Lehmann's bounds on four ¹Σ⁺ levels of BHeH⁶⁺ (line with spacings R and 2R, R = 1 bohr)

Two electrons move in the continuum around fixed nuclei: He, H and B lie on a line in that order, with spacings R and 2R, where R = 1. In atomic units Ĥ = h₁ + h₂ + 1/r₁₂, with h = −∇²/2 − 2/r_He − 1/r_H − 5/r_B. Energies omit the nuclear repulsion, 2/1 + 5/2 + 10/3 ≈ 7.833. The point group is C∞v, of whose rotations about the z axis only multiples of 45° are used to sort the states. In the sector ¹Σ⁺ (totally symmetric), the levels are E₀ ≤ E₁ ≤ …, with each multiplet counted once. Enclose the lowest few together.

Energy bounds are rounded outwards (lower ones and ρ down, upper ones up), and certified gaps are rounded up. Heights above E₀ and their percentages come from the printed bounds.

The states of h below −1.99 are counted by the eigenvalues above 1 of its Birman–Schwinger kernel. Expanding that in 1518 Sturmians, with a bound on the rest, shows that eigenvalue number 19 is at most 0.953, so there are only 18: 8×σ + 4×π + δ. Gaussian orbitals |i⟩ approximate those, and 7×σ + 3×π + δ more allow for correlation. Bounds on their residuals prove h ≥ Σ eᵢ|i⟩⟨i| − 1.99(1 − P), where P projects on all 33. These are the main ones used below, with their radius about the centre of charge, their mean inverse distance from each kind of centre (which shows where they sit) and their e:

orbital | √⟨r²⟩ | ⟨1/r_He⟩ | ⟨1/r_H⟩ | ⟨1/r_B⟩ | e
1σ | 1.05 | 0.33 | 0.50 | 5.00 | −13.669
2σ | 1.53 | 1.28 | 1.26 | 0.61 | −5.013
3σ | 1.51 | 1.11 | 0.81 | 0.93 | −4.505
4σ | 1.9 | 0.28 | 0.39 | 1.28 | −4.063
5σ | 1.7 | 1.04 | 1.13 | 0.69 | −3.137
6σ | 2.3 | 0.44 | 0.54 | 0.53 | −2.515
7σ | 2.9 | 0.56 | 0.53 | 0.42 | −2.151

Without repulsion a configuration has its bare energy, the sum of its e. A state with an electron outside P is only known to lie above −13.669 − 1.99 = −15.659, a ceiling on every bound from these orbitals. Bazley's projection restores part of the repulsion: by Cauchy–Schwarz, 1/r₁₂ is at least the operator that is (Q r₁₂ Q)⁻¹ on a set Q of configurations and 0 elsewhere, so that replacement lowers every level.

Alone in Q, a configuration is lifted by 1/⟨r₁₂⟩, which is less than its true ⟨1/r₁₂⟩, while the others stay at their bare energies. The lowest few are:

sector | configuration | bare | ⟨r₁₂⟩ | bare + 1/⟨r₁₂⟩ | ⟨1/r₁₂⟩
¹Σ⁺ | (1σ)² | −13.669 − 13.669 = −27.338 | 0.4375 | −25.05 | 3.13
¹Σ⁺ | 1σ 2σ | −13.669 − 5.013 = −18.682 | 2.174 | −18.22 | 0.612
¹Σ⁺ | 1σ 3σ | −13.669 − 4.505 = −18.174 | 1.800 | −17.62 | 0.927
¹Σ⁺ | 1σ 4σ | −13.669 − 4.063 = −17.732 | 1.116 | −16.84 | 1.25
¹Σ⁺ | 1σ 5σ | −13.669 − 3.137 = −16.806 | 2.170 | −16.35 | 0.691
¹Σ⁺ | 1σ 6σ | −13.669 − 2.515 = −16.184 | 2.482 | −15.78 | 0.517
¹Σ⁺ | 1σ 7σ | −13.669 − 2.151 = −15.820 | 3.090 | −15.50 | 0.420

That projection supplies a ρ ≤ Eₙ. Take the lowest n Ritz functions ψ of K correlated Gaussians, with upper bounds λ and residuals r = (Ĥ − λ)ψ. If their matrix of (Ĥ − x)(Ĥ − ρ) has k negative eigenvalues, then at least k levels lie between x and ρ, so Eₙ₋ₖ > x. That is Lehmann's bound. Even with half its kinetic energy, h is certified to stay above −30. So with T the electrons' kinetic energy and any s > 0, Ĥ + c ≥ (T + s)/2 for c = 60 + s/2. Dividing the product by Ĥ + c gives a weighted bound, in which (ρ + c)μ takes the place of ‖r‖² when x is near λ, for a certified μ ≥ 2⟨r|(T + s)⁻¹|r⟩. For comparison, "one by one" estimates the gap from applying that to single functions from the top down, each taking as its ρ the better of the result for the level above and Bazley's bound on it.

¹Σ⁺ has 15·16/2 (σ⊗σ) + 7·8/2 (π⊗π) + 2·3/2 (δ⊗δ) = 151 configurations. With Q made from the lowest orbitals:

orbitals | size of Q | E₀ ≥ | E₁ ≥ | E₂ ≥ | E₃ ≥ | E₄ ≥
1 | 1 | −25.053 | −18.682 | −18.174 | −17.732 | −16.806
2 | 3 | −25.049 | −18.221 | −18.174 | −17.732 | −16.806
3 | 6 | −25.027 | −18.216 | −17.732 | −17.430 | −16.806
5 | 7 | −25.022 | −18.215 | −17.732 | −17.427 | −16.806
7 | 16 | −24.976 | −18.214 | −17.385 | −16.799 | −16.242
12 | 25 | −24.969 | −18.211 | −17.375 | −16.796 | −16.241
18 | 47 | −24.957 | −18.211 | −17.369 | −16.763 | −16.237
25 | 84 | −24.903 | −18.209 | −17.339 | −16.730 | −16.182
33 | 151 | −24.574 | −18.206 | −17.294 | −16.638 | −16.132

Take n = 4, ρ = −16.132, s = 20 and c = 70. In brackets is each Ritz value's gap to its weighted lower bound, with both rounded outwards:

K | λ₀ | λ₁ | λ₂ | λ₃ | seconds
8 | −23.887 (no bound) | −17.613 (no bound) | −16.686 (no bound) | −16.088 (no bound) | 0.2
16 | −24.252 (14.487) | −18.048 (10.515) | −17.097 (8.634) | −16.458 (7.706) | 0.4
32 | −24.354 (0.217) | −18.165 (3.182) | −17.231 (2.681) | −16.584 (2.397) | 0.9
64 | −24.365 (0.023) | −18.1989 (0.1610) | −17.265 (0.508) | −16.603 (0.669) | 2.5
128 | −24.3665 (0.0017) | −18.2015 (0.0234) | −17.270 (0.038) | −16.607 (0.046) | 8.3
256 | −24.36658 (0.00034) | −18.2018 (0.0028) | −17.2705 (0.0051) | −16.6071 (0.0087) | 29

At K = 256, the certified gaps compare with the estimates from the matrix's diagonal alone:

level | ‖r‖²/(ρ − λ) | unweighted gap | μ(ρ + c)/(ρ − λ) | weighted gap | one by one
E₀ | 5.55/8.23458 ≈ 0.67 | 2.5 | 4.94×10⁻⁵·53.868/8.23458 ≈ 0.00032 | 0.00034 | 0.00042
E₁ | 5.34/2.0698 ≈ 2.6 | 6.8 | 0.000105·53.868/2.0698 ≈ 0.0027 | 0.0028 | 0.0060
E₂ | 5.24/1.1385 ≈ 4.6 | 4.7 | 0.000105·53.868/1.1385 ≈ 0.0050 | 0.0051 | 0.0086
E₃ | 4.82/0.4751 ≈ 10 | 4.2 | 7.57×10⁻⁵·53.868/0.4751 ≈ 0.0086 | 0.0087 | 0.0086

Unweighted, λ − ‖r‖²/(ρ − λ) is lower for the top function (about −26.61) than for the first (−25.04), and counting down from ρ gives the lowest bound to E₀.

level | leading configurations (uncertified) | best enclosure | height above E₀
E₀ | (1σ)² 98% | [−24.36692, −24.36658] | —
E₁ | 1σ 2σ 88%, 1σ 3σ 11% | [−18.2046, −18.2018] | [6.16198, 6.16512] (±0.025%)
E₂ | 1σ 3σ 79%, 1σ 2σ 10% | [−17.2756, −17.2705] | [7.09098, 7.09642] (±0.038%)
E₃ | 1σ 4σ 92% | [−16.6158, −16.6071] | [7.75078, 7.75982] (±0.058%)